Raising a lower bound a few Pauli strings at a time: two C–N π bonds and one C–N σ bond of cyanamide with its N1–C–N3 angle at 120°

Cyanamide (CH₂N₂, SMILES NC#N, with its heavy atoms numbered from the left), with its N1–C–N3 angle set to 120°. Its heavy atoms lie in the xy plane. Bond lengths in Å: N1–C 1.32; C–N3 1.15. We keep 6 electrons in 6 atom-centred combinations of RHF/6-31G orbitals, and freeze the other 16. They are 1 = sp(N1→C), 2 = sp(C→N1), 3 = sp(C), 4 = p(N3), 5 = pz(C), 6 = pz(N3).

We keep only the states in which each of the orbital pairs (1, 2), (3, 4) and (5, 6) holds one up and one down electron. Each electron is then a qubit, which is 0 in the first orbital of its pair and 1 in the second. Qubits 1, 2 and 3 are the pairs' up electrons, and 4, 5 and 6 their down electrons. Leaving out states can only raise the energy, so a lower bound for these qubits is not one for the whole active space. In Pauli strings, with rounded coefficients in millihartree and without its constant or any very small terms, H is defined as the average of this sum and its image under the exchange of qubits 1 ↔ 4, 2 ↔ 5 and 3 ↔ 6:
−1211 X1 − 111 Z1 + 396 X2 − 22 Z2 − 448 X3 + 24 Z3 − 3 Y1Y2 − 3 Z1X2 − 52 Z1Z2 + 5 X1Z3 + 2 Y1Y3 − 33 Z1Z3 + 15 X1X4 − 26 X1Z4 + 169 Z1Z4 + 2 X1Z5 − 6 Z1X5 − 76 Z1Z5 + 6 X1Z6 + 5 Z1X6 − 72 Z1Z6 − 2 X2X3 + 3 Y2Y3 + 4 Z2X3 + 220 Z2Z3 + 5 X2X5 + 4 X2Z5 + 177 Z2Z5 − 6 X2X6 + 2 Z2X6 + 261 Z2Z6 + 6 X3X6 + 5 X3Z6 + 159 Z3Z6

E₀ is the lowest eigenvalue of this H. Its energy is linear in the moments, the expectation values of Pauli strings. As H is real, we can take the state to be real, so that strings with an odd number of Y's have moment zero. We also average the state over the exchange, so that a string and its image have the same moment. Minimizing ⟨H⟩ over all values of the moments that meet a chosen set of necessary conditions is a semidefinite program, and gives a lower bound (the moment or sum-of-squares hierarchy, or bootstrap).

The conditions that we impose are:
- Box bounds: every moment is within ±1.
- The square O†O has ⟨O†O⟩ ≥ 0 for every real combination O of the operators in a chosen basis, so that their moment matrix ⟨A†B⟩ is positive semidefinite. The basis can hold 1 and any string on one or two qubits, times i if it has an odd number of Y's. Products follow from X² = Y² = Z² = 1, XY = iZ, YZ = iX and ZX = iY. A moment enters the program when it first appears in H or in a condition, so a larger basis can bring new unknowns. So we test a candidate on the known part of its matrix, leaving out the operators whose products with it are new moments.

This H is small enough to diagonalize, so we do that first. To make a trial state, we take the main kets of the exact lowest state, and optimize and round their amplitudes. This trial state, which we don't normalize, gives an upper bound. Its kets give the qubits in order, with Z = 1 on 0 and Z = −1 on 1.
ψ = 50|011100⟩ + 50|100011⟩ + 46|011000⟩ + 46|111000⟩ + 46|000011⟩ + 46|000111⟩ + 42|001110⟩ + 42|110001⟩ + 41|101010⟩ + 41|010101⟩ + 40|001010⟩ + 40|010001⟩ − 39|101001⟩ − 39|001101⟩ + 38|111100⟩ − 38|001001⟩ + 38|100111⟩ + 36|011101⟩ + 36|101011⟩ + 34|111001⟩ + 34|001111⟩ − 33|001000⟩ − 33|001100⟩ + 33|101110⟩ − 33|000001⟩ − 33|100001⟩ + 33|110101⟩ + 32|011001⟩ + 32|001011⟩ − 31|101000⟩ + 31|010100⟩ + 31|100010⟩ − 31|000101⟩ − 31|101101⟩ + 30|010000⟩ + 30|000010⟩ + 29|110000⟩ − 29|110010⟩ + 29|000110⟩ − 29|010110⟩ − 29|011110⟩ + 29|111101⟩ − 29|110011⟩ + 29|101111⟩ − 27|010010⟩ − 27|111010⟩ − 27|010111⟩ − 25|011010⟩ − 25|010011⟩ − 24|101100⟩ − 24|111110⟩ − 24|100101⟩ − 24|110111⟩ − 23|110110⟩ + 22|110100⟩ + 22|100110⟩ − 15|000000⟩ − 15|100000⟩ − 15|000100⟩ − 15|111011⟩ − 15|011111⟩ − 13|011011⟩ − 13|111111⟩ − 10|100100⟩
Its energy is U ≈ −2130.892. By the gap we mean U minus the lower bound, and by a gain or loss a rise or fall of the lower bound. We also use E₀ to judge our progress and decide when to stop.

We start with these operators in the basis:
Basis: 1
The bound is then −3541.

At each step we look for single operators or small groups that would rule out the current minimizer, and shortlist them, mainly by cheap estimates that use ψ. We try each candidate by solving again, and keep the one that raises the bound most per operator. Those that we show or work through are picked afterwards: the winner, and a sample that favours large gains and violations. Choices are made before rounding, and ties or very near ties are broken arbitrarily. Gains, losses and computed bounds follow from the rounded gaps, so a very small gain or loss shows as zero. Moments, matrix entries, weights and other diagnostics are each rounded from unrounded values, so they can disagree in the last digits, or show as zero when small. Numbers are computed in floating point unless they are called proved. Proved bounds are rounded outwards, and the windows between them come from the printed numbers. By the minimizer we mean the optimal moments, taken near their analytic centre if they aren't unique.

The dual solution is a certificate: it writes ⟨H⟩ as the bound plus nonnegative terms, such as weighted squares. A term's slack is its value in ψ, so the slacks add up to the gap and show where the bound, or ψ, falls short. In a tight certificate, an operator's square can therefore have a large weight only if the operator nearly annihilates ψ. A certificate's split into squares isn't unique, so squares that we quote in different places can come from different splits.

Step 1. The gap is 1410. We try 12 candidates, and show 8.
Terms with most slack, taking at most one from each block: 261(1 + ⟨Z2Z6⟩) has 218; 220(1 + ⟨Z2Z3⟩) has 211; 169(1 + ⟨Z1Z4⟩) has 148.
(a) The minimizer has ⟨Z2Z3⟩ = −1 (−0.04 in ψ), ⟨Z2Z6⟩ = −1 (−0.16 in ψ) and ⟨Z2Z5⟩ = −1 (−0.31 in ψ). For O = Z2Z5 + Z2Z6 + 1,
⟨O†O⟩ = 3 + 2⟨Z2Z3⟩ + 2⟨Z2Z5⟩ + 2⟨Z2Z6⟩ = 3.00 − 2.00 − 2.00 − 2.00 = −3.00, against 2.0 in ψ.
Adding Z2Z5 and Z2Z6 would constrain ⟨Z2Z6⟩, ⟨Z2Z3⟩ and ⟨Z2Z5⟩, whose box-bound terms have slack 218 + 211 + 122 = 551. They gain 316, though neither helps alone.
(b) The minimizer has ⟨X1Z5⟩ = −1 (0.06 in ψ; coefficient 2 in ⟨H⟩, counting every term with this moment), ⟨X1Z3⟩ = −1 (−0.07 in ψ; coefficient 5 in ⟨H⟩), ⟨X1Z6⟩ = −1 and ⟨Z3Z6⟩ = −1. For O = Z2Z3 + Z2X4 + Z2Z6 + 1,
⟨O†O⟩ = 4 + 2⟨X1Z6⟩ + 2⟨Z3Z6⟩ + 2⟨Z2Z3⟩ + 2⟨X1Z3⟩ + 2⟨X1Z5⟩ + 2⟨Z2Z6⟩ = 4.00 (diagonal) − 12.00 (cross terms) = −8.00, against 2.9 in ψ.
Adding Z2Z3, Z2X4 and Z2Z6 would constrain ⟨Z2Z6⟩, ⟨Z2Z3⟩, ⟨Z3Z6⟩, ⟨X1Z6⟩ and 2 more, whose box-bound terms have slack 218 + 211 + 119 + 6 + 7 = 561. They gain 305, though none of them helps alone.
Gains from other candidates: X2 and iY2Z6 → 183; Z4, X3Z4 and Z4X5 → 28; X6, X3X6 and Z5X6 → 24; Z6, Z1Z6 and Z4Z6 → 191; Z1Z6, Z2Z6 and Z4Z6 → 170; Z1Z6, Z4Z6 and Z5Z6 → 218.
We keep Z2Z5 and Z2Z6. The new certificate has Z2Z5 in the square of Z2Z6 + 0.68 Z2Z5 + 0.8, with weight 162.

Step 2. The gap is 1094. We try 29 candidates, and show 8.
(a) The minimizer has ⟨Z1Z3⟩ = 1 (−0.02 in ψ), ⟨Z1Z5⟩ = 1 (0.04 in ψ) and ⟨Z2Z6⟩ = −0.74 (−0.16 in ψ). For O = Z2Z4 − 0.9 Z2Z6 − 0.9,
⟨O†O⟩ = 2.62 − 1.8⟨Z1Z3⟩ − 1.8⟨Z1Z5⟩ + 1.62⟨Z2Z6⟩ = 2.62 − 1.80 − 1.80 − 1.20 = −2.18, against 2.3 in ψ.
Adding Z2Z4 would constrain ⟨Z1Z5⟩, ⟨Z1Z2⟩ and ⟨Z1Z3⟩, whose box-bound terms have slack 73 + 52 + 34 = 159. It gains 96.
(b) The minimizer has ⟨Z1Z2⟩ = 1 (0.00 in ψ) and ⟨Z1Z6⟩ = 1 (0.03 in ψ). For O = Z1Z2 − 0.9 Z2Z6 − 0.9,
⟨O†O⟩ = 2.62 − 1.8⟨Z1Z6⟩ − 1.8⟨Z1Z2⟩ + 1.62⟨Z2Z6⟩ = 2.62 − 1.80 − 1.80 − 1.20 = −2.18, against 2.3 in ψ.
Adding Z1Z2 would constrain ⟨Z1Z5⟩, ⟨Z1Z6⟩ and ⟨Z1Z2⟩, whose box-bound terms have slack 73 + 70 + 52 = 195. It gains 164.
Gains from other candidates: Z2, Z1Z2 and Z2Z3 → 374; Z2X3 → 10; iZ2Y5 → 79; iZ2Y6 → 163; X3Z6 → 6; Z5Z6 → 38.
We keep Z1Z2. The new certificate has Z1Z2 in the square of Z2Z5 + 0.95 Z2Z6 − 0.58 Z1Z2 + 0.68, with weight 66.

Step 3. The gap is 930. We try 30 candidates, and show 7.
(a) The minimizer has ⟨Z1Z3⟩ = 1 (−0.02 in ψ), ⟨Z1Z5⟩ = 0.95 (0.04 in ψ) and ⟨Z2Z6⟩ = −0.87 (−0.16 in ψ). For O = Z1Z2 − Z2Z3 − Z2Z5,
⟨O†O⟩ = 3 − 2⟨Z1Z3⟩ − 2⟨Z1Z5⟩ + 2⟨Z2Z6⟩ = 3.00 − 2.00 − 1.90 − 1.74 = −2.64, against 2.6 in ψ.
Adding Z2Z3 would constrain ⟨Z3Z6⟩ and ⟨Z1Z3⟩, whose box-bound terms have slack 119 + 34 = 153. It gains 130.
(b) The minimizer has ⟨X3⟩ = 1. For O = Z2Z6 − 0.8 iZ2Y6 + 0.7,
⟨O†O⟩ = 2.13 − 1.6⟨X3⟩ + 1.4⟨Z2Z6⟩ = 2.13 − 1.60 − 1.22 = −0.69, against 0.40 in ψ.
Adding iZ2Y6 would constrain ⟨X3⟩, whose box-bound term has slack 29. It gains 163.
Gains from other candidates: Z5 → 7; Z2X3 → 11; iZ2Y5 → 96; X4Z6 → 4; Z5Z6 → 18.
We keep iZ2Y6. To see why iZ2Y6 and Z2Z6 go together, note that iZ2Y6|011101⟩ = Z2Z6|011100⟩. These kets have amplitudes 36 and 50 in ψ, so they cancel in iZ2Y6 − 0.72 Z2Z6. Its square averages to 0.17 in ψ, against 1.0 for iZ2Y6 alone. The new certificate has iZ2Y6 in the square of Z2Z6 − 0.97 iZ2Y6 + 0.48 Z2Z5 + 0.56 + …, with weight 231, and its cross terms with iZ2Y6 supply all of the coefficient −448 of ⟨X3⟩ in ⟨H⟩.

In tables, O combines the new operators, and perhaps some already in the basis, so that its square has a negative average at the minimizer.

Step 4. The gap is 767. We try 29 candidates, and show 10.
Terms with most slack: 169(1 + ⟨Z1Z4⟩) has 148; 159(1 + ⟨Z3Z6⟩) has 119.
The off-diagonal moments that lower the minimizer's energy most, relative to ψ, are ⟨X2⟩ = −1 (−0.92 in ψ; coefficient 396 in ⟨H⟩), ⟨X1X4⟩ = −1 (0.99 in ψ; coefficient 15 in ⟨H⟩) and ⟨X1Z4⟩ = 1 (0.09 in ψ; coefficient −26 in ⟨H⟩).
add | O | ⟨O†O⟩ | in ψ | gain
Z1, Z3, Z1Z3 | Z1 − Z3 + Z1Z3 − 1 | −8.0 | 3.4 | 83
X2 | X2 + Z1Z2 + 1.4 | −1.6 | 1.4 | 74
Z2 | Z2 − Z1Z2 − 1 | −3.0 | 2.7 | 53
Z2, Z2Z3, Z2Z4 | Z2 − Z1Z2 + 0.8 Z2Z3 − 0.8 Z2Z4 | −5.4 | 2.7 | 310
Z5 | Z5 − Z2Z5 − 1 | −3.0 | 2.1 | 20
iZ1Y2 | Z1Z2 + 0.7 iZ1Y2 + 0.7 | −0.82 | 0.70 | 15
Z2X3 | Z2X3 + Z2Z5 + 1 | −3.0 | 2.6 | 10
Z2Z3 | Z1Z2 − 0.8 Z2Z3 + 0.8 | −1.2 | 2.4 | 163
Z2X6 | Z1Z2 + Z2X6 + 1 | −3.0 | 3.3 | 22
Z4Z6 | Z4Z6 − 0.8 Z2Z6 − 0.8 | −1.2 | 2.0 | 21
We keep Z2Z3.

Step 5. The gap is 604. We try 29 candidates, and show 10.
add | O | ⟨O†O⟩ | in ψ | gain
X2 | X2 + Z2Z5 + 1.4 | −1.6 | 0.53 | 99
Z2 | Z2 − Z2Z5 − 1 | −3.0 | 2.1 | 62
X5 | X5 + Z2Z5 + 1.4 | −1.6 | 0.53 | 76
X1Z2 | X1Z2 + 0.8 Z2Z3 + 0.8 Z2Z6 | −1.4 | 1.7 | 10
X1Z4 | X1Z4 − 0.9 Z1Z2 − 1.4 | −1.4 | 3.5 | 9
Z2X3 | Z2X3 + Z2Z5 + 1 | −3.0 | 2.6 | 10
Z2X4 | Z2X4 + 0.7 Z2Z6 − 0.6 Z1Z2 + 0.6 Z2Z3 | −2.1 | 1.7 | 11
iZ2Y5 | iZ2Y5 + iZ2Y6 + 0.7 Z2Z5 − 0.7 Z2Z6 | −2.0 | 0.13 | 136
Y2Y6 | Y2Y6 − iZ2Y6 + Z2Z6 | −2.8 | 1.1 | 11
Z2X6 | Z2Z5 + Z2X6 + 1 | −3.0 | 2.6 | 26
We keep iZ2Y5. Note that iZ2Y5|100001⟩ = Z2Z5|100011⟩. These kets have amplitudes −33 and 50 in ψ, so they cancel in iZ2Y5 + 0.66 Z2Z5. Its square averages to 0.23 in ψ, against 1.0 for iZ2Y5 alone. The new certificate has iZ2Y5 in the square of Z2Z5 + 0.96 iZ2Y5 + 0.19 Z2Z3 + 0.38 + …, with weight 205, and its cross terms with iZ2Y5 supply all of the coefficient 396 of ⟨X2⟩ in ⟨H⟩.

Step 6. The gap is 468. We try 30 candidates, and show 8.
(a) The minimizer has ⟨Z3⟩ = −1 (−0.07 in ψ), ⟨Z1⟩ = 1 (0.08 in ψ), ⟨Z1Z3⟩ = 0.07, ⟨Z1Z6⟩ = −0.14 and ⟨Z3Z6⟩ = −0.25. For O = Z2 + 0.7 Z2Z3 + 0.6 Z2Z6 − 0.5 Z1Z2,
⟨O†O⟩ = 2.1 + 2.6⟨Z3⟩ − ⟨Z1⟩ + 0.84⟨Z3Z6⟩ − 0.7⟨Z1Z3⟩ − 0.6⟨Z1Z6⟩ = 2.10 − 2.60 − 1.00 − 0.21 − 0.05 + 0.08 = −1.68, against 1.6 in ψ.
Adding Z2 would constrain ⟨Z1⟩, ⟨Z3⟩ and ⟨Z2⟩, whose box-bound terms have slack 102 + 22 + 21 = 145. It gains 53.
(b) The minimizer has ⟨X1⟩ = 1. For O = Z1 − 0.7 iY1 − 0.7,
⟨O†O⟩ = 1.98 − 1.4⟨X1⟩ − 1.4⟨Z1⟩ = 1.98 − 1.40 − 1.40 = −0.82, against 0.48 in ψ.
Adding iY1 and Z1 would bring in 6 new moments, and constrain ⟨Z1⟩, ⟨Z2⟩ and ⟨X1⟩, whose box-bound terms have slack 102 + 21 + 17 = 140. They gain 117, and separately they gain 0 and 0.
Gains from other candidates: Z1 and Z1Z4 → 109; X2 → 10; Z6 → 15; Z2X4 → 14; Y2Y6 → 11; Z2X6 → 35.
We keep iY1 and Z1. Note that iY1|000011⟩ = Z1|100011⟩. These kets have amplitudes 46 and 50 in ψ, so they cancel in iY1 − 0.92 Z1. Its square averages to 0.032 in ψ, against 1.0 for iY1 alone. The new certificate has iY1 in the square of Z1 − 0.99 iY1 − 0.03 Z2Z5 − 0.11 + …, with weight 609, and its cross terms with iY1 supply all of the coefficient −1211 of ⟨X1⟩ in ⟨H⟩.

Step 7. The gap is 351. We try 29 candidates, and show 8.
Terms with most slack: 169(1 + ⟨Z1Z4⟩) has 148; 15(1 + ⟨X1X4⟩) has 30.
Off the diagonal, the energy is lowered most by ⟨X1X4⟩ = −1 (0.99 in ψ; coefficient 15 in ⟨H⟩), ⟨X1Z4⟩ = 1 (0.09 in ψ; coefficient −26 in ⟨H⟩), ⟨X2⟩ = −0.95 (−0.92 in ψ; coefficient 396 in ⟨H⟩) and ⟨X3X6⟩ = −1 (0.95 in ψ; coefficient 6 in ⟨H⟩).
add | O | ⟨O†O⟩ | in ψ | gain
Z4 | Z1 − 0.7 iY1 + 0.7 Z4 | −0.81 | 0.42 | 159
X1Z4 | X1Z4 − 0.9 iY1 + 0.7 Z1Z2 − 0.9 | −2.3 | 2.6 | 179
iY1Z4 | Z1 − 0.7 iY1 − 0.7 iY1Z4 | −0.71 | 0.55 | 23
Z1X4 | iY1 − Z1 + Z1X4 | −3.0 | 1.0 | 53
Z2X4 | Z2X4 − 0.9 Z1Z2 + 0.9 | −2.1 | 2.6 | 23
Z2Z4 | Z1Z2 + 0.7 Z2Z4 − 0.5 iY1 − 0.4 | −0.68 | 1.6 | 25
iY2Z6 | iY2Z6 − iZ2Y6 + Z2Z6 | −2.8 | 1.1 | 11
Z2X6 | Z2X6 + 0.6 Z2Z3 + 0.6 Z2Z5 + 0.6 | −1.8 | 1.7 | 36
We keep X1Z4.

Step 8. The gap is 172.0. We try 29 candidates, and show 8.
Off the diagonal, the energy is lowered most by ⟨X1X4⟩ = −1 (0.99 in ψ; coefficient 15 in ⟨H⟩), ⟨X1Z4⟩ = 0.74 (0.09 in ψ; coefficient −26 in ⟨H⟩) and ⟨X3X6⟩ = −1 (0.95 in ψ; coefficient 6 in ⟨H⟩).
add | O | ⟨O†O⟩ | in ψ | gain
X1 | X1 + 0.7 X1Z4 − 1.2 | −0.70 | 0.52 | 8.7
X1, X1X4 | X1 − X1X4 − 1 | −3.0 | 1.0 | 38.2
Z2 | Z2 + 0.8 Z2Z3 + 0.8 Z2Z6 | −1.2 | 1.7 | 38.9
Z4, iX1Y4 | Z4 + iX1Y4 − X1Z4 | −3.0 | 1.0 | 33.3
X1Z2 | X1Z2 + 0.7 Z2Z3 + 0.6 Z2Z5 + 0.6 Z2Z6 | −2.0 | 1.7 | 15.1
iY1X4 | iY1 − Z1 − iY1X4 | −3.0 | 1.0 | 30.0
Z1X4 | iY1 − Z1 + Z1X4 | −3.0 | 1.0 | 35.3
Z2X6 | Z2X6 + 0.7 Z2Z5 + 0.6 Z2Z3 + 0.6 | −2.0 | 1.8 | 33.6
We keep Z2. The new certificate has Z2 in the square of iZ2Y6 − 0.92 Z2Z6 + 0.88 iZ2Y5 − 0.13 Z2 + …, with weight 93.

Step 9. The gap is 133.1. We try 29 candidates, and show 8.
add | O | ⟨O†O⟩ | in ψ | gain
Z4, iX1Y4 | Z4 + iX1Y4 − X1Z4 | −3.0 | 1.0 | 39.5
X6 | X6 + 0.6 Z1 + 0.6 Z2 − 0.6 | −1.4 | 1.0 | 6.2
iY1X4 | iY1 − Z1 − iY1X4 | −3.0 | 1.0 | 31.4
iY1Z4 | Z1 − 0.7 iY1 − 0.7 iY1Z4 | −0.84 | 0.55 | 7.7
Z1X4 | iY1 − Z1 + Z1X4 | −3.0 | 1.0 | 38.0
Z2X4 | Z2X4 + 0.7 Z2Z6 + 0.6 Z2Z3 + 0.6 | −2.0 | 1.7 | 20.7
Y2Y5 | Y2Y5 − iZ2Y5 − Z2Z5 | −2.6 | 1.2 | 8.3
Z2X6 | Z2X6 + 0.7 Z2Z5 + 0.6 Z2Z3 + 0.6 | −2.0 | 1.8 | 13.3
We keep Z1X4. Note that Z1X4|011000⟩ = Z1|011100⟩. These kets have amplitudes 46 and 50 in ψ, so they cancel in Z1X4 − 0.92 Z1. Its square averages to 0.032 in ψ, against 1.0 for Z1X4 alone. The new certificate has Z1X4 in the square of Z1 − 0.79 Z1X4 − 0.23 iY1 + 0.1 + …, with weight 41, and its cross terms with Z1X4 supply all of the coefficient 15 of ⟨X1X4⟩ in ⟨H⟩.

Step 10. The gap is 95.1. We try 29 candidates, and show 10.
Off the diagonal, the energy is lowered most by ⟨X3X6⟩ = −1 (0.95 in ψ; coefficient 6 in ⟨H⟩), ⟨X2X6⟩ = 1 (−0.90 in ψ; coefficient −6 in ⟨H⟩) and ⟨X2X5⟩ = −1 (0.95 in ψ; coefficient 5 in ⟨H⟩).
add | O | ⟨O†O⟩ | in ψ | gain
X2, X6, X2X6 | X2 − X6 − X2X6 + 1 | −7.4 | 0.18 | 22.8
iY2, Z2X5 | iY2 + Z2X5 + 0.8 Z2 − 0.8 Z1Z2 | −4.9 | 2.4 | 24.6
iY2, Z2X5, Z2X6 | iY2 − Z1Z2 + Z2X5 − Z2X6 | −8.0 | 10 | 53.6
X1Z2 | X1Z2 + 0.8 Z2Z3 + 0.8 Z2Z6 | −1.2 | 1.7 | 11.9
Z1Z6 | iY1 − 0.7 Z1 + 0.7 Z1Z6 | −0.75 | 0.57 | 10.1
Z2X3 | Z2X3 + 0.6 Z2Z5 + 0.6 Z2Z6 + 0.7 | −2.0 | 1.8 | 10.0
Z2X4 | Z2X4 + 0.8 Z2Z3 + 0.8 Z2Z6 | −1.2 | 1.7 | 12.1
iY2X5 | iY2X5 + 0.7 Z2 − 0.7 iZ2Y5 | −0.82 | 3.2 | 5.7
iY2Z5 | iY2Z5 + iZ2Y5 + Z2Z5 | −2.7 | 1.2 | 12.4
Z2X6 | Z2X6 + 0.7 Z2Z5 + 0.6 Z2Z3 + 0.6 | −2.0 | 1.8 | 13.9
We keep iY2, Z2X5 and Z2X6. Note that iY2|001100⟩ = Z2|011100⟩. These kets have amplitudes −33 and 50 in ψ, so they cancel in iY2 + 0.66 Z2. Its square averages to 0.23 in ψ, against 1.0 for iY2 alone. The new certificate has iY2 in the square of Z2 + 0.51 iY2 − 0.31 Z2X6 − 0.26 Z2Z5 + …, with weight 19, and its cross terms with iY2 supply all of the coefficient −6 of ⟨X2X6⟩ in ⟨H⟩.

Step 11. The gap is 41.5. We try 29 candidates, and show 7.
Terms with most slack: 6.0(1 + ⟨X3X6⟩) has 12; the square of Z2Z5 + 0.92 Z2Z6 + 0.78 iZ2Y5 − 0.71 iZ2Y6 + … with weight 119 has 9.
Off the diagonal, the energy is lowered most by ⟨X3X6⟩ = −1 (0.95 in ψ; coefficient 6 in ⟨H⟩), ⟨X1Z6⟩ = −1 (−0.07 in ψ; coefficient 6 in ⟨H⟩) and ⟨X1Z3⟩ = −1 (−0.07 in ψ; coefficient 5 in ⟨H⟩).
add | O | ⟨O†O⟩ | in ψ | gain
X3, X6 | X3 + X6 − 1 | −2.7 | 1.2 | 11.7
X4 | Z1 − X4 − Z1X4 + 1 | −0.57 | 0.009 | 1.7
X1Z2 | X1Z2 + 0.8 Z2Z3 + 0.8 Z2Z6 | −1.3 | 1.7 | 10.7
Z1Z3 | iY1 − 0.7 Z1 + 0.7 Z1Z3 | −0.75 | 0.57 | 10.0
X1X4 | iY1 − 0.9 Z1 + 0.9 X1X4 − 0.7 | −0.19 | 0.023 | 1.3
Z2X3 | Z2 − Z2X3 − Z2X6 | −2.7 | 1.2 | 11.1
Z2X4 | Z2X4 + 0.8 Z2Z3 + 0.8 Z2Z6 | −1.3 | 1.7 | 11.0
We keep Z2X3. The new certificate has Z2X3 in the square of Z2 − 0.81 Z2Z6 + 0.74 iZ2Y6 − 0.7 Z2X6 − 0.49 Z2X3 + …, with weight 8.8, and its cross terms with Z2X3 supply all of the coefficient 6 of ⟨X3X6⟩ in ⟨H⟩.

Step 12. The gap is 30.4. We try 29 candidates, and show 10.
(a) The minimizer has ⟨X1Z6⟩ = −1 (−0.07 in ψ; coefficient 6 in ⟨H⟩), ⟨X1⟩ = 0.99 and ⟨Z3⟩ = −0.06. For O = iX1Y2 − 0.7 iY2 + 0.7 iY2Z6,
⟨O†O⟩ = 1.98 − 1.4⟨X1⟩ + 1.4⟨X1Z6⟩ − 0.98⟨Z3⟩ = 1.98 − 1.39 − 1.40 + 0.06 = −0.75, against 0.57 in ψ.
Adding iX1Y2 and iY2Z6 would bring in 14 new moments, and constrain ⟨X1Z6⟩, whose box-bound term has slack 5.6. They gain 5.4, and separately they gain 0.0 and 0.2.
(b) The minimizer has ⟨X1Z3⟩ = −1 (−0.07 in ψ; coefficient 5 in ⟨H⟩) and ⟨Z3Z6⟩ = −0.31. For O = Z2X4 + 0.8 Z2Z3 + 0.8 Z2Z6,
⟨O†O⟩ = 2.28 + 1.6⟨X1Z6⟩ + 1.6⟨X1Z3⟩ + 1.28⟨Z3Z6⟩ = 2.28 − 1.60 − 1.60 − 0.40 = −1.32, against 1.7 in ψ.
Adding Z2X4 would bring in 4 new moments, and constrain ⟨X1Z6⟩ and ⟨X1Z3⟩, whose box-bound terms have slack 5.6 + 4.6 = 10.2. It gains 10.9.
Gains from other candidates: X1Z2 → 10.7; Z1Z3 → 9.9; Y1Y4 → 1.1; X1Z6 → 5.7; iY1Z6 → 5.1; iY1Z6 and Z1Z6 → 10.3; Z1Z6 → 10.1; Z3Z4 → 1.8.
We keep Z2X4. The new certificate has Z2X4 in the square of Z2X4 − Z2 + 0.6 Z2Z5 + 0.21 Z2Z3 + …, with weight 14, and its cross terms with Z2X4 supply all of the coefficient 6 of ⟨X1Z6⟩ in ⟨H⟩.

If a square averages to −v at the minimizer, forcing it up to zero should raise the bound by about kv²/2, where k is its stiffness. A new operator often gains more than that, since it allows other squares too. One extra solve gives the stiffness of every square: 1/k = gᵀ(∇²Φ)⁻¹g, where g is the gradient of that average with respect to the independent moments, and Φ = −μ Σ log det is the interior-point solver's barrier, summed over the blocks and scalar inequalities, at the central path's point with μ = gap/200. These estimates can be a poor guide, so we leave them out at steps where box bounds account for much of the gap, and out of a step's table, or its set of worked examples, if that has an estimate far above the gap.

Step 13. The gap is 19.53. We try 30 candidates, and show 11.
Terms with most slack: the square of Z2Z5 + 0.98 Z2Z6 + 0.77 iZ2Y5 − 0.75 iZ2Y6 + … with weight 117 has 9; 2.0(1 + ⟨Y1Y3⟩) has 2.0.
(a) The minimizer has ⟨Y1Y3⟩ = −1 (−0.01 in ψ; coefficient 2 in ⟨H⟩) and ⟨X1⟩ = 0.99. For O = iZ2Y4 − 0.7 Z2Z4 + 0.7 iZ2Y6,
⟨O†O⟩ = 1.98 − 1.4⟨X1⟩ + 1.4⟨Y1Y3⟩ = 1.98 − 1.39 − 1.40 = −0.81, against 0.59 in ψ.
Adding iZ2Y4 and Z2Z4 would bring in the new moments ⟨X1Z2X4⟩, ⟨Y1Z2Y4⟩ and ⟨Z1Z2Z4⟩, and give the enlarged matrix the lowest eigenvalue −0.67, whose eigenvector's square has stiffness 50, which suggests a gain of 11. They gain 11.78, and separately they gain 2.05 and 2.03.
(b) The minimizer has ⟨X2X5⟩ = 0.65 (0.95 in ψ; coefficient 5 in ⟨H⟩), ⟨X2⟩ = −0.891 and ⟨Z2Z5⟩ = −0.34. For O = Z2 + 0.5 iY2 + 0.5 Z2X5 + 0.3 Z5,
⟨O†O⟩ = 1.59 + 2⟨X2⟩ + 0.6⟨Z2Z5⟩ + 0.5⟨X2X5⟩ = 1.590 − 1.782 − 0.204 + 0.325 = −0.071, against 0.048 in ψ.
Adding Z5 would bring in the new moments ⟨X1Z2Z5⟩, ⟨Z2X3Z5⟩ and ⟨Z2Z3Z5⟩, and give eigenvalue −0.10 and stiffness 830, so we expect 4.2. It gains 3.33.
Gains from other candidates: iY3 → 2.18; Z4 → 2.12; iY1Z2 → 2.97; iX1Y3 → 1.99; Y1Y4 → 0.69; X2X4 → 1.09; X2Z4 → 1.23; iZ2Y4 → 2.05; X4X6, Y4Y6 and Z4Z6 → 3.26.
We keep iZ2Y4 and Z2Z4.

Step 14. The gap is 7.75. We try 29 candidates, and show 9.
Terms with most slack: the square of Z2 + 0.38 iY2 − 0.36 Z2X6 − 0.3 Z2Z5 + … with weight 29 has 2.5.
(a) The minimizer has ⟨X2X5⟩ = 0.63 (0.95 in ψ; coefficient 5 in ⟨H⟩), ⟨X2⟩ = −0.902 and ⟨Z2Z5⟩ = −0.34. For O = Z2Z5 + 0.5 iY2Z5 + 0.5 iZ2Y5 + 0.3,
⟨O†O⟩ = 1.59 + 2⟨X2⟩ + 0.6⟨Z2Z5⟩ + 0.5⟨X2X5⟩ = 1.590 − 1.804 − 0.204 + 0.315 = −0.103, against 0.048 in ψ.
Adding iY2Z5 would bring in 7 new moments, and give eigenvalue −0.074 and stiffness 2000, so we expect 5.5. It gains 1.32.
(b) The minimizer has ⟨X2X3⟩ = −0.992 (−0.87 in ψ; coefficient −2 in ⟨H⟩). For O = Z2X3 + 0.9 iY2 + 0.3 X3Z5,
⟨O†O⟩ = 1.9 + 1.8⟨X2X3⟩ + 0.6⟨Z2Z5⟩ = 1.900 − 1.786 − 0.204 = −0.090, against 0.15 in ψ.
Adding X3Z5 would bring in 8 new moments, and give eigenvalue −0.061 and stiffness 260, so we expect 0.48. It gains 0.35.
Gains from other candidates: iY4 → 0.67; Z5 → 1.29; iY1X4 → 0.67; iY2X5 → 1.10; Z4X6 → 0.33; iY5Z6 and iZ5Y6 → 1.42; Z5X6 → 0.34.
We keep iY2Z5. The new certificate has iY2Z5 in the square of Z2Z5 + 0.58 iZ2Y5 + 0.4 iY2Z5 + 0.33 + …, with weight 14.

Steps 15 and 16, showing only what we keep:
step | gap | add | O | ⟨O†O⟩ | in ψ | gain
15 | 6.43 | X5 | Z2Z6 − 0.9 X5 − 0.8 iZ2Y6 − 0.6 | −0.28 | 0.20 | 1.42
16 | 5.01 | iY1Z2 | iY1Z2 − Z1Z2 + iZ2Y4 − Z2Z4 | −0.52 | 0.072 | 0.82

With 21 operators added, the bound is −2135.08 and the gap is 4.19. We stop here to keep the program small.

Putting every allowed operator into the basis would leave a gap of 0.189.

The sum-of-squares certificate for the conditions that we chose, rounded to rational numbers and verified in exact arithmetic, proves E₀ ≥ −2135.09. These are some of its main squares:
weight | operator | slack
550 | Z2Z4 − 0.99 iZ2Y4 + 0.15 Z1Z2 − 0.1 Z2X4 + … | 0.14
230 | Z2Z6 − 0.91 iZ2Y6 + 0.36 Z2Z5 + 0.34 Z2Z3 + … | 1.42
182 | iZ2Y5 + 0.98 Z2Z5 − 0.27 X5 + 0.2 Z2Z3 + … | 0.53
38 | Z1 − 0.73 iY1 − 0.28 Z1X4 + 0.14 X1Z4 + … | 0.05
21 | Z2 − 0.49 Z2X6 + 0.28 iY2 − 0.26 Z2X3 + … | 1.73
19 | iY1Z2 − Z1Z2 + 0.27 Z2X4 − 0.14 Z2X6 + … | 0.11

With the trial state, we have proved −2135.09 ≤ E₀ ≤ −2130.89, a window of 4.20. Our earlier diagonalization gave E₀ ≈ −2131.08, so the lower bound is off by 4.01 and the upper by 0.19.